Bounds on the charge dispersion of a superconducting island with Josephson energy −10 cos φ + 3 cos 2φ + 2.4 cos 3φ + 4 cos 6φ

A superconducting island has H = 4(n − g)² + V in units of its charging energy e²/2C, with V = −10 cos φ + 3 cos 2φ + 2.4 cos 3φ + 4 cos 6φ. The phase φ has period 2π, and n = −i d/dφ counts Cooper pairs, with no cut-off. The offset charge is g. Bound the charge dispersion, Δ, which is the ground energy at g = ½ minus that at g = 0.

Bounds, including derived ones, are rounded outwards (lower ones down, upper ones up). The relative width of Δ's interval comes from the printed numbers.

Gauging g away makes ψ periodic at g = 0 and antiperiodic at g = ½. Let E₀ be the lowest periodic level, and E₊ and E₋ the lowest even and odd antiperiodic ones, so that Δ = min(E₊, E₋) − E₀. In z = cos φ, V = 128z⁶ − 192z⁴ + 9.6z³ + 78z² − 17.2z − 7. Each of these states has the sign of a known function G, so μₜ = ∫zᵗ Gψ dφ are moments of a positive measure (Handy and Bessis). Write (H − E)Gh = GR, with primes for d/dz. Then ∫GRψ = 0 for h = zᵗ is their recursion, and their Hankel minors are nonnegative.
For E₀, with G = 1 and μ₀ = 1:
  R = (4z² − 4)h″ + 4zh′ + (128z⁶ − 192z⁴ + 9.6z³ + 78z² − 17.2z − 7 − E)h
  128μₜ₊₆ − 192μₜ₊₄ + 9.6μₜ₊₃ + 78μₜ₊₂ − 17.2μₜ₊₁ + [(4t² − 7) − E]μₜ − 4t(t − 1)μₜ₋₂ = 0
  μ₆ = (35 + 5E + 86μ₁ − 390μ₂ − 48μ₃ + 960μ₄)/640
  μ₇ = (15μ₁ + 5Eμ₁ + 86μ₂ − 390μ₃ − 48μ₄ + 960μ₅)/640
  μ₈ = (185 + 15E + 258μ₁ − 1260μ₂ + 10Eμ₂ + 28μ₃ + 2100μ₄ − 96μ₅)/1280
  μ₄μ₆ − μ₅² = (35μ₄ + 5Eμ₄ + 86μ₁μ₄ − 390μ₂μ₄ − 48μ₃μ₄ + 960μ₄² − 640μ₅²)/640 ≥ 0
For E₊, with G = cos(φ/2) and μ₀ = 1:
  R = (4z² − 4)h″ + (8z − 4)h′ + (128z⁶ − 192z⁴ + 9.6z³ + 78z² − 17.2z − 6 − E)h
  128μₜ₊₆ − 192μₜ₊₄ + 9.6μₜ₊₃ + 78μₜ₊₂ − 17.2μₜ₊₁ + [2(2t² + 2t − 3) − E]μₜ − 4tμₜ₋₁ − 4t(t − 1)μₜ₋₂ = 0
  μ₆ = (30 + 5E + 86μ₁ − 390μ₂ − 48μ₃ + 960μ₄)/640
  μ₇ = (20 − 10μ₁ + 5Eμ₁ + 86μ₂ − 390μ₃ − 48μ₄ + 960μ₅)/640
  μ₈ = (170 + 15E + 338μ₁ − 1350μ₂ + 10Eμ₂ + 28μ₃ + 2100μ₄ − 96μ₅)/1280
  μ₄μ₆ − μ₅² = (30μ₄ + 5Eμ₄ + 86μ₁μ₄ − 390μ₂μ₄ − 48μ₃μ₄ + 960μ₄² − 640μ₅²)/640 ≥ 0
For E₋, with G = sin(φ/2) and μ₀ = 1:
  R = (4z² − 4)h″ + (8z + 4)h′ + (128z⁶ − 192z⁴ + 9.6z³ + 78z² − 17.2z − 6 − E)h
  128μₜ₊₆ − 192μₜ₊₄ + 9.6μₜ₊₃ + 78μₜ₊₂ − 17.2μₜ₊₁ + [2(2t² + 2t − 3) − E]μₜ + 4tμₜ₋₁ − 4t(t − 1)μₜ₋₂ = 0
  μ₆ = (30 + 5E + 86μ₁ − 390μ₂ − 48μ₃ + 960μ₄)/640
  μ₇ = (−20 − 10μ₁ + 5Eμ₁ + 86μ₂ − 390μ₃ − 48μ₄ + 960μ₅)/640
  μ₈ = (170 + 15E + 178μ₁ − 1350μ₂ + 10Eμ₂ + 28μ₃ + 2100μ₄ − 96μ₅)/1280
  μ₄μ₆ − μ₅² = (30μ₄ + 5Eμ₄ + 86μ₁μ₄ − 390μ₂μ₄ − 48μ₃μ₄ + 960μ₄² − 640μ₅²)/640 ≥ 0

An h with R > 0 contradicts this, and so excludes E. For G = 1 and E = −4.8,
  h = −z⁸ + 100z⁷ + 120z⁶ − 130z⁵ − 150z⁴ + 83z³ + 35z² − 173z − 135
  h′ = −8z⁷ + 700z⁶ + 720z⁵ − 650z⁴ − 600z³ + 249z² + 70z − 173
  h″ = −56z⁶ + 4200z⁵ + 3600z⁴ − 2600z³ − 1800z² + 498z + 70
  R = −128z¹⁴ + 12800z¹³ + 15552z¹² − 35849.6z¹¹ − 41358z¹⁰ + 44553.2z⁹ + 39418.2z⁸ − 32344z⁷ − 15427.2z⁶ + 13092z⁵ + 1891.6z⁴ − 2186.6z³ + 128.6z² + 18.6z + 17
R is positive for −1 < z < 1, with minimum 3.4 at z ≈ 0.404. Here h < 0, so the local energy E + R/h is below E, and E₀ < −4.8.
For G = cos(φ/2) and E = −5.4,
  h = −z⁶ + 1.4z⁴ − 0.3z³ − 0.46z² + 0.57z + 0.96
  h′ = −6z⁵ + 5.6z³ − 0.9z² − 0.92z + 0.57
  h″ = −30z⁴ + 16.8z² − 1.8z − 0.92
  R = −128z¹² + 371.2z¹⁰ − 48z⁹ − 405.68z⁸ + 161.2z⁷ + 150.12z⁶ − 137.336z⁵ + 21.592z⁴ + 24.968z³ − 9.288z² − 1.414z + 0.824
R is positive for −1 < z < 1, with minimum 0.071 at z ≈ 0.828. As h > 0 too, the local energy E + R/h exceeds E, and E₊ > −5.4 (Barta).
The table has the best bounds found as more moments are used, each with an exactly checked h. Diagonalization guides the search for E.

moments up to | E₀ | E₊ | E₋ | Δ | seconds
z⁶ | [−11.4, 14.7] | [−10.4, 15.7] | [−10.4, 15.7] | ≤ 27.1 | 0.09
z⁸ | [−9.3, 1.6] | [−9.2, −0.7] | [−3.7, 8.4] | ≤ 8.6 | 0.09
z¹⁰ | [−8.9, −1.0] | [−8.8, −1.2] | [−3.1, 3.5] | ≤ 7.7 | 0.1
z¹² | [−5.7, −3.7] | [−5.29, −4.74] | [−1.6, 2.2] | ≤ 0.96 | 0.1
z¹⁶ | [−5.09, −4.96] | [−5.052, −4.954] | [−0.147, −0.077] | ≤ 0.136 | 0.2
z²⁰ | [−5.0250, −5.0229] | [−5.0046, −5.00351] | [−0.11139, −0.11054] | [0.01830, 0.02149] | 0.3
z²⁴ | [−5.023966, −5.023912] | [−5.004024, −5.0040138] | [−0.111027, −0.110945] | [0.0198880, 0.0199522] | 0.5
z²⁸ | [−5.02393973, −5.02393908] | [−5.00401852, −5.00401802] | [−0.11098835, −0.11098802] | [0.01992056, 0.01992171] | 0.8

The last interval for Δ has a width of 5.8×10⁻⁵ times its midpoint. At g = ½ the ground state is even about φ = 0 in this gauge, and the first excitation energy lies in [4.89302967, 4.89303050].

The same method gives Δ as the capacitance is scaled, with V and the unit of energy kept.

factor | Δ
0.5 | [0.204126, 0.204144]
1 | [0.01992056, 0.01992171]
2 | [0.000893036, 0.000893131]
3 | [0.00008897014, 0.00008897045]